The order of the levels of the Haken exciton potential

In the continuum in three dimensions, H = −½∇² + V(r) in atomic units, with V(r) = −(1 + 0.5(e^(−0.5r) + e^(−r)))/r. A level's label starts with its number of radial nodes plus ℓ + 1. In what order do the lowest levels come, and how short a proof does each step have?

Bounds are rounded outwards (lower ones down, upper ones up), and each staircase's heights away from the curve that it bounds, sometimes with an extra margin. Gaps between levels come from the printed numbers.

At a fixed energy ε, w = √r times the radial function obeys w″ = Qw in the variable ln r, with Q = (ℓ + ½)² + 2r²(V − ε). By Sturm's theorem its zeros count the sector's levels below ε, and raising Q can only remove zeros. So a staircase above Q can prove that one level is below ε, and a staircase below Q that the next is above. The table lists consecutive levels from a validated integration, with the running number of states, not counting spin. It then gives the gap to the next level, between the middles of their intervals and relative to the lower one's binding energy, a separating ε, and the fewest steps found for the two staircases, with at most 60 each and round radii.

level | E between | states | gap | ε | steps
1s | −1.434 and −1.433 | 1 | 85% | −0.6 | 5 + 4
2s | −0.2097 and −0.2096 | 2 | 15% | −0.19 | 42 + 26
2p | −0.1788 and −0.1787 | 5 | 58% | −0.13 | 7 + 6
3s | −0.07510 and −0.07509 | 6 | 11% | −0.07 | 52 + 46
3p | −0.06712 and −0.06711 | 9 | 13% | −0.061 | 23 + 15
3d | −0.05819 and −0.05818 | 14 | 33% | −0.052 | 10 + 11
4s | −0.03883 and −0.03882 | 15 | 7.9% | – | none found
4p | −0.03576 and −0.03575 | 18 | 9.3% | −0.034 | 58 + 27
4d | −0.03242 and −0.03241 | 23 | – | – | –

Three of these pairs of staircases are written out below. On a step of height ±k², let a be k times its length in ln r. Then y = w′/w becomes k(y + k tanh a)/(k + y tanh a) for +k², and k(y − k tan a)/(k + y tan a) for −k². A finite first step starts w at y = k, and the last step adds a zero if it's entered with y < −k. A wall is an infinitely high step, which starts w at zero or ends the count. Each row gives the radius where a step ends, its height (proved in interval arithmetic), a, the new y and the zeros so far. The proof itself uses unrounded a and y.

For 2p < −0.13, Q = 2.25 − 2r + 0.26r² − r e^(−0.5r) − r e^(−r), and a staircase above Q must give at least one zero:
r | height | a | y | zeros
0.74 | 2.26 | – | 1.503 | 0
1.4 | 0.05 | 0.1426 | 0.7864 | 0
2.15 | −1.08 | 0.4458 | 0.2128 | 0
4.8 | −1.83 | 1.086 | −1.816 | 0
6.8 | 0.44 | 0.2310 | −4.398 | 0
11.5 | 13.6 | 1.938 | 5.967 | 1
∞ | wall | – | – | 1

For 3s > −0.13, Q = 0.25 − 2r + 0.26r² − r e^(−0.5r) − r e^(−r), and a staircase below Q must give at most two zeros:
r | height | a | y | zeros
0.051 | 0.05 | – | 0.2236 | 0
0.16 | −0.35 | 0.6764 | −0.1928 | 0
0.36 | −0.99 | 0.8069 | −1.544 | 0
1.5 | −3.21 | 2.557 | −0.2279 | 1
8.7 | −4.28 | 3.637 | −1.430 | 2
∞ | 2.41 | – | k ≈ 1.552 | 2

For 3p < −0.061, Q = 2.25 − 2r + 0.122r² − r e^(−0.5r) − r e^(−r), and a staircase above Q must give at least two zeros:
r | height | a | y | zeros
0.33 | 2.26 | – | 1.503 | 0
0.57 | 1.09 | 0.5706 | 1.172 | 0
0.79 | 0.4 | 0.2064 | 0.9443 | 0
0.98 | −0.14 | 0.08064 | 0.7592 | 0
1.2 | −0.56 | 0.1516 | 0.5584 | 0
1.4 | −0.99 | 0.1534 | 0.3723 | 0
1.6 | −1.35 | 0.1551 | 0.1815 | 0
1.85 | −1.67 | 0.1876 | −0.06222 | 0
2.15 | −2.05 | 0.2152 | −0.3787 | 0
2.5 | −2.47 | 0.2370 | −0.8053 | 0
3 | −2.9 | 0.3105 | −1.593 | 0
5.3 | −3.47 | 1.060 | 9.336 | 1
6.4 | −5.32 | 0.4350 | 2.869 | 1
9.5 | −5.82 | 0.9529 | −0.1967 | 1
11 | −5.03 | 0.3288 | −0.9915 | 1
12 | −4.21 | 0.1785 | −1.492 | 1
13 | −3.15 | 0.1421 | −1.984 | 1
14.5 | −1.1 | 0.1145 | −2.690 | 1
16 | 1.48 | 0.1198 | −3.457 | 1
18 | 5.78 | 0.2832 | −4.629 | 1
21 | 14.06 | 0.5780 | −7.503 | 1
29 | 46.86 | 2.210 | 11.73 | 2
∞ | wall | – | – | 2

For 3d > −0.061, Q = 6.25 − 2r + 0.122r² − r e^(−0.5r) − r e^(−r), and a staircase below Q must give no zeros:
r | height | a | y | zeros
1.7 | 2.16 | – | 1.470 | 0
2.4 | 1.21 | 0.3793 | 1.259 | 0
2.95 | 0.58 | 0.1571 | 1.095 | 0
3.5 | 0.03 | 0.02961 | 0.9270 | 0
4.1 | −0.5 | 0.1119 | 0.7387 | 0
4.7 | −0.95 | 0.1331 | 0.5522 | 0
5.4 | −1.38 | 0.1631 | 0.3331 | 0
6.3 | −1.79 | 0.2062 | 0.05056 | 0
10 | −2.1 | 0.6696 | −1.067 | 0
11.5 | −1.62 | 0.1779 | −1.526 | 0
13 | −0.66 | 0.09960 | −1.978 | 0
14.5 | 0.84 | 0.1001 | −2.405 | 0
16.5 | 2.88 | 0.2193 | −2.936 | 0
19.5 | 6.45 | 0.4243 | −3.574 | 0
∞ | 13.63 | – | k ≈ 3.692 | 0

For 3d < −0.052, Q = 6.25 − 2r + 0.104r² − r e^(−0.5r) − r e^(−r), and a staircase above Q must give at least one zero:
r | height | a | y | zeros
2.05 | 6.26 | – | 2.502 | 0
3.4 | 1.59 | 0.6380 | 1.517 | 0
4.7 | −0.08 | 0.09158 | 0.9988 | 0
5.9 | −1.34 | 0.2632 | 0.5573 | 0
7.4 | −2.25 | 0.3398 | 0.02391 | 0
11.5 | −3.03 | 0.7674 | −1.634 | 0
14 | −1.37 | 0.2302 | −2.836 | 0
17.5 | 3.1 | 0.3929 | −5.472 | 0
25.5 | 22.88 | 1.801 | 11.32 | 1
∞ | wall | – | – | 1

For 4s > −0.052, Q = 0.25 − 2r + 0.104r² − r e^(−0.5r) − r e^(−r), and a staircase below Q must give at most three zeros:
r | height | a | y | zeros
0.043 | 0.08 | – | 0.2828 | 0
0.115 | −0.19 | 0.4288 | 0.06445 | 0
0.235 | −0.61 | 0.5582 | −0.4025 | 0
0.45 | −1.28 | 0.7350 | −2.101 | 0
1.5 | −3.56 | 2.272 | 0.05837 | 1
2.35 | −4.83 | 0.9867 | −3.140 | 1
5.5 | −7.98 | 2.402 | −0.2796 | 2
15 | −9.45 | 3.084 | −0.1026 | 3
18.5 | −6.36 | 0.5289 | −1.615 | 3
23.5 | −1.16 | 0.2577 | −3.139 | 3
∞ | 10.68 | – | k ≈ 3.268 | 3